Model of an ion on its third red and first blue sidebands with a Kerr term: bounds on ⟨σz⟩

A doublet (σz = ±1, σ₊ = σ₋† = |↑⟩⟨↓|) couples to an untruncated oscillator a. In units of a's quantum,
H = a†a + 0.1σz + 0.25a†²a² + 0.1(a³σ₊ + a†³σ₋) + (a†σ₊ + aσ₋).
Enclose ⟨σz⟩ in the lowest of the states that H connects to |1,↓⟩ (one quantum).

Bounds are rounded outwards (lower ones down, upper ones up), and pivots are rounded down. Widths come from the printed numbers.

a³σ₊ annihilates |1,↓⟩, and a†σ₊ and a†³σ₋ alternately generate |1,↓⟩, |2,↑⟩, |5,↓⟩, |6,↑⟩, |9,↓⟩, …. In this chain d(n) = ⟨n|H|n⟩ and β(n) = ⟨n−1|H|n⟩², counting sites from 0.
|4j+1,↓⟩: d(2j) = (4j+1) − 0.1 + 0.25(4j+1)(4j) = 4j² + 5j + 0.9, β(2j) = 0.01(4j+1)(4j)(4j−1).
|4j+2,↑⟩: d(2j+1) = (4j+2) + 0.1 + 0.25(4j+2)(4j+1) = 4j² + 7j + 2.6, β(2j+1) = 4j+2.
Thus d = 0.9, 2.6, 9.9, 13.6, 26.9, 32.6, 51.9, 59.6, … and β = 0, 2, 0.6, 6, 5.04, 10, 17.16, 14, ….

The lowest state is a trial state for H + εσz, whose lowest level therefore obeys E(ε) ≤ E(0) + ε⟨σz⟩. So E(0) is needed from above, and E(±ε) from below. The state ψ = (100, −58, 5, −1) has Σψ² = 13390 and Σdψ² = 9000 + 8746.4 + 247.5 + 13.6 = 18007.5, and the links subtract 2(5800√2 + 290√0.6 + 5√6) ≥ 16878.6, so ⟨H⟩ ≤ (18007.5 − 16878.6)/13390 ≤ 0.0844. Its own value of σz, (−10000 + 3364 − 25 + 1)/13390 ≈ −0.497, is no bound.

For ε = 0.05, d(2j) = 4j² + 5j + 0.85 and d(2j+1) = 4j² + 7j + 2.65. For any weight q > 0, a link can lower the energy by at most qψ(n)² + (β/q)ψ(n−1)², by a completed square. So H ≥ diag R, with R(n) = d(n) − q(n) − β(n+1)/q(n+1) and q(0) = 0. The weights q(2j) = 0.25(4j+1)(4j) and q(2j+1) = 2(4j+2) give
R(2j) = 4j² + 5j + 0.85 − 0.25(4j+1)(4j) − 0.5 = 4j + 0.35,
R(2j+1) = 4j² + 7j + 2.65 − 2(4j+2) − 0.04(4j+3) = 4j² − 1.16j − 1.47.
Beyond site 3, R(n) ≥ R(4) = 8.35 ≥ x = 0.0585, so there the pivots of H − x, eliminated inwards by p(n) = d(n) − x − β(n+1)/p(n+1), are at least q(n). From q(4) = 18, rounding down:
p(3): 13.5915 − 5.04/18 → 13.3115
p(2): 9.7915 − 6/13.3115 → 9.3407
p(1): 2.5915 − 0.6/9.3407 → 2.5272
p(0): 0.7915 − 2/2.5272 → 0.0001
All are positive, so E(0.05) ≥ 0.0585.

For ε = −0.05, d(2j) = 4j² + 5j + 0.95 and d(2j+1) = 4j² + 7j + 2.55. The same q gives R(2j) = 4j + 0.45 and R(2j+1) = 4j² − 1.16j − 1.57. Beyond site 3, R(n) ≥ R(4) = 8.45 ≥ x = 0.1086, and from q(4) = 18:
p(3): 13.4414 − 5.04/18 → 13.1614
p(2): 9.8414 − 6/13.1614 → 9.3855
p(1): 2.4414 − 0.6/9.3855 → 2.3774
p(0): 0.8414 − 2/2.3774 → 0.0001
So E(−0.05) ≥ 0.1086.

Hence ⟨σz⟩ ≥ (0.0585 − 0.0844)/0.05 = −0.518 and ⟨σz⟩ ≤ (0.0844 − 0.1086)/0.05 = −0.484. With more digits in the energies:
last site kept | ε | lower | upper | width/range of σz
1 | ±0.1 | −0.81 | −0.16 | 0.33
1 | ±0.01 | −3.49 | 2.51 | 3.0
1 | ±0.001 | −30.4 | 29.5 | 30
3 | ±0.1 | −0.524 | −0.477 | 0.024
3 | ±0.01 | −0.5054 | −0.4975 | 0.0040
3 | ±0.001 | −0.518 | −0.485 | 0.017
6 | ±0.1 | −0.524 | −0.477 | 0.024
6 | ±0.01 | −0.5038 | −0.4991 | 0.0024
6 | ±0.001 | −0.50167 | −0.50121 | 2.3e-4

The curvature −E″(0) ≈ 0.46 adds about 0.46|ε| to the width at small ε, while errors in the energies are divided by |ε|. From the row with last site 6 and ε = ±0.001, −0.50167 ≤ ⟨σz⟩ ≤ −0.50121.